Stretching zero-point energy of fluoromethyl isocyanate

Consider the 6 bonds of fluoromethyl isocyanate (SMILES O=C=NCF), with the dihedral F–C–N–C near 0°, leaving out all other motion: 1 is C–F (1.373 Å, a = 2.07 Å⁻¹); 2 is C–N (1.420 Å, a = 1.95 Å⁻¹); 3 is C–N (1.208 Å, a = 2.11 Å⁻¹); 4 is C–O (1.169 Å, a = 2.32 Å⁻¹); 5 and 6 are C–H (1.104 Å, a = 1.97 Å⁻¹). With Δrᵢ a bond's extension and aᵢ its Morse parameter, let xᵢ = aᵢΔrᵢ ∈ ℝ, pᵢ = −i∂/∂xᵢ and yᵢ = 1 − exp(−xᵢ). Wilson's kinetic matrix and B3LYP/def2-SVP force constants, rounded and without couplings under 0.4%, give symmetric matrices g and f. In cm⁻¹, H = p·gp + y·fy, with

p·gp = 9.82p₁² + 9.92p₂² + 11.6p₃² + 13.2p₄² + 70.4(p₅² + p₆²) − 4.2p₁p₂ − 3.6(p₁p₅ + p₁p₆ + p₂p₅ + p₂p₆ + p₅p₆) − 7.4p₂p₃ − 14p₃p₄,
y·fy = 33800y₁² + 38500y₂² + 88300y₃² + 76900y₄² + 33700(y₅² + y₆²) + 9600y₁y₂ − 1900y₁y₃ + 2100y₁y₄ + 2700(y₁y₅ + y₁y₆ + y₂y₅ + y₂y₆) + 930y₂y₃ − 2000y₂y₄ + 11000y₃y₄ − 440(y₃y₅ + y₃y₆) + 790y₅y₆.

Bound its lowest eigenvalue E. All claims are about this model, not about experiment.

Bounds, including any figure marked "at least", are rounded outwards (lower ones down, upper ones up); within lower bounds, ε and d·η/2 are rounded up, and the bonds' energies down. The percentages below come from the printed numbers.

Uncoupled, each bond would be a Morse oscillator with energy √(gᵢᵢfᵢᵢ) − gᵢᵢ/4, in all 573.667 + 615.517 + 1009.167 + 1004.212 + 2·1522.686 = 6247.935. Since |2gᵢⱼpᵢpⱼ| ≤ ε(gᵢᵢpᵢ² + gⱼⱼpⱼ²) for ε = |gᵢⱼ|/√(gᵢᵢgⱼⱼ), and likewise for f, paying for the cross terms leaves the shares (0.649, 0.304, 0.089, 0.434, 0.836, 0.836) of the gᵢᵢ and (0.745, 0.763, 0.897, 0.893, 0.904, 0.904) of the fᵢᵢ. So E ≥ 399.01 + 296.88 + 285.69 + 625.78 + 2·1324.31 = 4255.98, and with one quantum in bond 3 the next level is at least 4825.83.

Completing a square with any vector field F(x) gives p·gp ≥ div F − F·g⁻¹F. Take F = N(y − η) for a matrix N with diagonal d, so that div F = Σdᵢ(1 − yᵢ), and put η = f⁻¹d/2. What remains is a quadratic form, and

E ≥ tr N − d·η/2 whenever f − Nᵀg⁻¹N ⪰ 0.

For N = diag(478.4, 354.8, 489.5, 624.8, 1463.8, 1463.8) that matrix has the pivots 8730, 21900, 44000, 13600, 1810, 0.595, and E ≥ 4875.1 − 34.52. The choice N = √(gf) makes the matrix vanish. Its trace is half the sum of the harmonic frequencies 958.4, 1148.8, 1527.0, 2451.3, 3051.2, 3101.4, which before their rounding is at least 6118.98. It has d = (562.47, 585.97, 943.80, 949.61, 1538.57, 1538.57) and η = (0.00574, 0.00543, 0.00513, 0.00580, 0.0222, 0.0222), whose unrounded values give d·η/2 ≤ 42.47.

From above, take the product of exp(−bᵢ(1 − mᵢ)xᵢ + bᵢyᵢ), with b = (58.67, 62.3, 87.25, 76.33, 21.88, 21.88) and means ⟨y⟩ = m = (0.00589, 0.00583, 0.00549, 0.00615, 0.0222, 0.0222). Its energy is 3103.69 (kinetic) + 3103.44 (variances) + 43.63 (m·fm). Ritz's method multiplies it by polynomials in y. Each distance below is to the best opposite bound, 6076.51 or 6077.04, relative to the anharmonic correction 42.47.

method | bound | distance | time
N diagonal | ≥ 4840.58 | 2910% | 30 ms
N on bonds that meet (22 entries) | ≥ 5978.1 | 233% | 40 ms
N full (36 entries) | ≥ 6076.51 | 1.2% | 10 ms
degree 0 (1 function) | ≤ 6250.8 | 410% | 40 ms
degree 2 (28 functions) | ≤ 6094.7 | 43% | 50 ms
degree 4 (210 functions) | ≤ 6079.0 | 5.9% | 60 ms
degree 6 (924 functions) | ≤ 6077.26 | 1.8% | 70 ms
degree 8 (3003 functions) | ≤ 6077.04 | 1.2% | 200 ms

Temple's inequality cannot start, since 4825.83 is 1250 below the trial energy. So 6076.51 ≤ E ≤ 6077.04 for fluoromethyl isocyanate, and the uncoupled value is too high by at least 170.

Forcing some entries of N to zero, and maximizing its trace again, shows what the 5 kinds of pair with the largest |NᵢⱼNⱼᵢ| are worth; the loss is the fall in the lower bound. Couplings are relative to the geometric mean of the diagonal, and the correlation of the y's is the Ritz state's.

pairs | bonds | in g | in f | correlation | loss
(3,4) | C–N, C–O | −0.566 | 0.067 | −0.346 | 530
(2,3) | C–N, C–N | −0.345 | 0.008 | −0.197 | 250
(2,4) | C–N, C–O | 0 | −0.018 | −0.022 | 47
(1,2) | C–F, C–N | −0.213 | 0.133 | −0.178 | 47
(1,5) (1,6) | C–F, C–H | −0.068 | 0.040 | −0.046 | 40

For other masses, recalculate the full N, and the Ritz value at degree 8 with b and m adapted to the new g. A deuteron on bond 5 makes g₅₅ = 37.97 and 5672.60 ≤ E ≤ 5673.13.

Gaps and ratios use the printed bounds unless stated. Intermediate decimals and uncertified values are each rounded from full precision. The final lower bound is that of the full N, kept to eight decimals.